A moment hierarchy for spins 3/2 on a ring of 14

All 14 sites have spin s = 3/2. H = Σ J Sᵢ·Sⱼ over 14 bonds:
J = 1 on 1–2, 1–14, 2–3, 3–4, 4–5, 5–6, 6–7, 7–8, 8–9, 9–10, 10–11, 11–12, 12–13, 13–14
It has 2.7×10⁸ states and 28 site symmetries. Enclose its ground-state energy E₀.

Bounds are rounded outwards (lower ones down, upper ones up). Gaps and percentages come from the printed bounds.

Luttinger–Tisza. The matrix J has det(x − J) = (x + 2)(x − 2)(x³ − x² − 2x + 1)²(x³ + x² − 2x − 1)². Its lowest eigenvalue is −2, so J + μ ⪰ 0 for μ = 2. Then H + ½Σ μSᵢ² is a sum of squares, and E₀ ≥ −½Σ μ s(s+1) = −½(14×2×3.75) ≥ −52.500. With s² instead, unentangled states have ⟨H⟩ ≥ −31.500.

Or split H into solvable pieces and their symmetry images, and add up the minima. S(A) sums the spins on the sites A:
  0.5 S₁·S(2,14) ≥ −0.5×(3/2)×(3 + 1) = −3 [14 images]
Pairs in several pieces get their full J: 2×0.5 = 1 on 1–2 (and pairs equivalent by symmetry). So E₀ ≥ −14×3 = −42. Luttinger–Tisza's optimum would make 0.5 S₁·S(2,14) ≈ −3.75, below its minimum.

Matrix-product states of spin 0 keeping 10, 30 and 100 multiplets (2 s) certify E₀ ≤ −39.711, −39.756 and −39.757. From below, minimize ⟨H⟩ over moments that obey ⟨O†O⟩ ≥ 0 for O in a growing span of operators, and two commutator conditions that any ground state meets. Quadratics are Sᵢ·Sⱼ, Sᵢ×Sⱼ and the symmetric traceless tensors SᵢᵃSⱼᵇ (also with i = j). Gaps are relative to the best trial energy, −39.757:
  the identity and the 14 spins, which is Luttinger–Tisza with the best μ (7 moments, <0.1 s): E₀ ≥ −52.500, gap 32%
  + quadratics on the 14 bonds (39 moments, <0.1 s): E₀ ≥ −40.539, gap 2.0%
  + quadratics on 28 pairs within distance 2 (77 moments, 0.1 s): E₀ ≥ −40.399, gap 1.6%
  + quadratics on all 91 pairs (194 moments, 0.4 s): E₀ ≥ −40.094, gap 0.85%
  + ⟨[H, Sᵢ·Sⱼ×Sₖ]⟩ = 0 (194 moments, 0.3 s): E₀ ≥ −40.078, gap 0.81%
  + ⟨[O†, [H, O]]⟩ ≥ 0 (194 moments, 0.8 s): E₀ ≥ −39.993, gap 0.59%
  + Sᵢ(Sⱼ·Sₖ) and Sᵢ·Sⱼ×Sₖ on connected sites (307 moments, 0.9 s): E₀ ≥ −39.845, gap 0.22%
So −2.8461 ≤ E₀/14 ≤ −2.8397. Entanglement gains at least −31.5 + 39.757 = 8.257, and the enclosure's width, 0.088, is 1.1% of that.

The quadratics gain 12.406 in reaching −40.094. That bound falls to −40.721 (5% of the gain lost) without Sᵢ·Sⱼ, falls to −46.451 (51% of the gain lost) without Sᵢ×Sⱼ and falls to −40.098 (under 1% of the gain lost) without the tensors.

Uncertified mean ⟨Sᵢ·Sⱼ⟩ in the last relaxation (trial state in brackets):
  distance 1: −2.85 (−2.84) on 14 pairs like 1–2
  distance 2: 1.89 (1.90) on 14 pairs like 1–3
  distance 3: −1.63 (−1.67) on 14 pairs like 1–4
  distance 4: 1.41 (1.45) on 14 pairs like 1–5
  distance 5: −1.31 (−1.37) on 14 pairs like 1–6
  distance 6: 1.23 (1.29) on 14 pairs like 1–7
  distance 7: −1.22 (−1.29) on 7 pairs like 1–8
The pieces' gap of 5.6% arises as the trial state's unrounded correlations give 0.5 S₁·S(2,14) ≈ −2.84 against −3.

With ⟨H⟩ at most the trial energy, quadratics and commutators certify that in any ground state ⟨Sᵢ·Sⱼ⟩, averaged over the 14 pairs like 1–3, is in [1.77, 1.97], out of [−3.75, 2.25]. Likewise S(S+1) ≤ 1.7, so the total spin is 0. As no loop is frustrated, Lieb–Mattis agrees.